The order of the levels of a model metal cluster of 58 electrons with a raised centre

In the continuum in three dimensions, H = −½∇² + V(r) in atomic units, with V(r) = −0.22/(1 + e^((r − 15)/0.8)) + 0.05e^(−0.03r²). The parameters are round model values. A level's label starts with its number of radial nodes plus one. In what order do the bound levels come, as 58 spin-½ particles fill them, and how short a proof does each step have?

Bounds are rounded outwards (lower ones down, upper ones up), and each staircase's heights away from the curve that it bounds, sometimes with an extra margin. Gaps between levels come from the printed numbers.

At a fixed energy ε, the reduced radial function obeys w″ = Qw, with Q = ℓ(ℓ + 1)/r² + 2(V − ε). By Sturm's theorem its zeros count the sector's levels below ε, and raising Q can only remove zeros. So a staircase above Q can prove that one level is below ε, and a staircase below Q that the next is above. The table lists consecutive levels from a validated integration, with the running number of states. It then gives the gap to the next level, between the middles of their intervals and relative to the lower one's binding energy, a separating ε, and the fewest steps found for the two staircases, with at most 60 each and round radii.

level | E between | states | gap | ε | steps
1s | −0.1897 and −0.1896 | 2 | 8.6% | −0.181 | 7 + 8
1p | −0.1733 and −0.1732 | 8 | 14% | −0.162 | 9 + 6
1d | −0.1498 and −0.1497 | 18 | 15% | −0.138 | 11 + 7
2s | −0.12708 and −0.12707 | 20 | 4.9% | – | none found
1f | −0.12091 and −0.12090 | 34 | 21% | −0.11 | 13 + 11
2p | −0.09494 and −0.09493 | 40 | 7.9% | – | none found
1g | −0.08748 and −0.08747 | 58 | 33% | −0.07 | 10 + 17
2d | −0.05843 and −0.05842 | 68 | 14% | – | none found
1h | −0.05011 and −0.05010 | 90 | 12% | – | none found
3s | −0.04419 and −0.04418 | 92 | – | – | –
In this model the 58 particles close the 1g shell, at least 0.0290 below 2d.

Two of these pairs of staircases are written out below. On a step of height ±k², let a be k times its length. Then y = w′/w becomes k(y + k tanh a)/(k + y tanh a) for +k², and k(y − k tan a)/(k + y tan a) for −k². w starts at zero, and the last step adds a zero if it's entered with y < −k. A wall is an infinitely high step, which starts w at zero or ends the count. Each row gives the radius where a step ends, its height (proved in interval arithmetic), a, the new y and the zeros so far. The proof itself uses unrounded a and y.

For 1f < −0.11, Q = 12/r² + 0.22 − 0.44/(1 + e^(1.25(r − 15))) + 0.1e^(−0.03r²), and a staircase above Q must give at least one zero:
r | height | a | y | zeros
4.2 | wall | – | ∞ | 0
6 | 0.52 | 1.298 | 0.8373 | 0
7.2 | 0.148 | 0.4616 | 0.5174 | 0
8.2 | 0.033 | 0.1817 | 0.3638 | 0
9.1 | −0.028 | 0.1506 | 0.2545 | 0
10 | −0.066 | 0.2312 | 0.1573 | 0
11 | −0.094 | 0.3066 | 0.05184 | 0
13 | −0.114 | 0.6753 | −0.1946 | 0
13.5 | −0.095 | 0.1541 | −0.2689 | 0
14 | −0.06 | 0.1225 | −0.3458 | 0
14.5 | −0.009 | 0.04743 | −0.4236 | 0
15.5 | 0.117 | 0.3421 | −0.5250 | 0
∞ | 0.251 | – | k ≈ 0.5010 | 1

For 2p > −0.11, Q = 2/r² + 0.22 − 0.44/(1 + e^(1.25(r − 15))) + 0.1e^(−0.03r²), and a staircase below Q must give at most one zero:
r | height | a | y | zeros
2.55 | 0.169 | 1.048 | 0.5263 | 0
3.8 | −0.017 | 0.1630 | 0.3034 | 0
5 | −0.093 | 0.3660 | 0.1351 | 0
6.1 | −0.134 | 0.4027 | −0.01802 | 0
7.5 | −0.166 | 0.5704 | −0.2876 | 0
13.5 | −0.198 | 2.670 | −0.04553 | 1
14.5 | −0.151 | 0.3886 | −0.2149 | 1
15 | −0.057 | 0.1194 | −0.2730 | 1
16 | 0.008 | 0.08944 | −0.3643 | 1
18 | 0.129 | 0.7183 | −0.3811 | 1
∞ | 0.216 | – | k ≈ 0.4648 | 1

For 1g < −0.07, Q = 20/r² + 0.14 − 0.44/(1 + e^(1.25(r − 15))) + 0.1e^(−0.03r²), and a staircase above Q must give at least one zero:
r | height | a | y | zeros
5.4 | wall | – | ∞ | 0
7.4 | 0.428 | 1.308 | 0.7573 | 0
8.8 | 0.085 | 0.4082 | 0.4340 | 0
10 | −0.031 | 0.2113 | 0.2592 | 0
11 | −0.094 | 0.3066 | 0.1279 | 0
13.5 | −0.129 | 0.8979 | −0.2231 | 0
14.5 | −0.051 | 0.2258 | −0.3557 | 0
15.5 | 0.07 | 0.2646 | −0.4404 | 0
26.5 | 0.193 | 4.832 | 0.4867 | 1
∞ | 0.169 | – | k ≈ 0.4111 | 1

For 2d > −0.07, Q = 6/r² + 0.14 − 0.44/(1 + e^(1.25(r − 15))) + 0.1e^(−0.03r²), and a staircase below Q must give at most one zero:
r | height | a | y | zeros
2.9 | 0.491 | 2.032 | 0.7252 | 0
3.9 | 0.157 | 0.3962 | 0.5176 | 0
4.7 | 0.023 | 0.1213 | 0.3795 | 0
5.3 | −0.044 | 0.1259 | 0.2872 | 0
5.9 | −0.093 | 0.1830 | 0.1965 | 0
6.5 | −0.13 | 0.2163 | 0.1048 | 0
7.1 | −0.159 | 0.2392 | 0.007039 | 0
7.9 | −0.189 | 0.3478 | −0.1497 | 0
9 | −0.217 | 0.5124 | −0.5026 | 0
13.5 | −0.248 | 2.241 | 0.05532 | 1
14 | −0.209 | 0.2286 | −0.04964 | 1
14.5 | −0.172 | 0.2074 | −0.1404 | 1
15 | −0.118 | 0.1718 | −0.2153 | 1
15.5 | −0.054 | 0.1162 | −0.2718 | 1
16 | 0.011 | 0.05244 | −0.3081 | 1
17 | 0.065 | 0.2550 | −0.3501 | 1
∞ | 0.127 | – | k ≈ 0.3564 | 1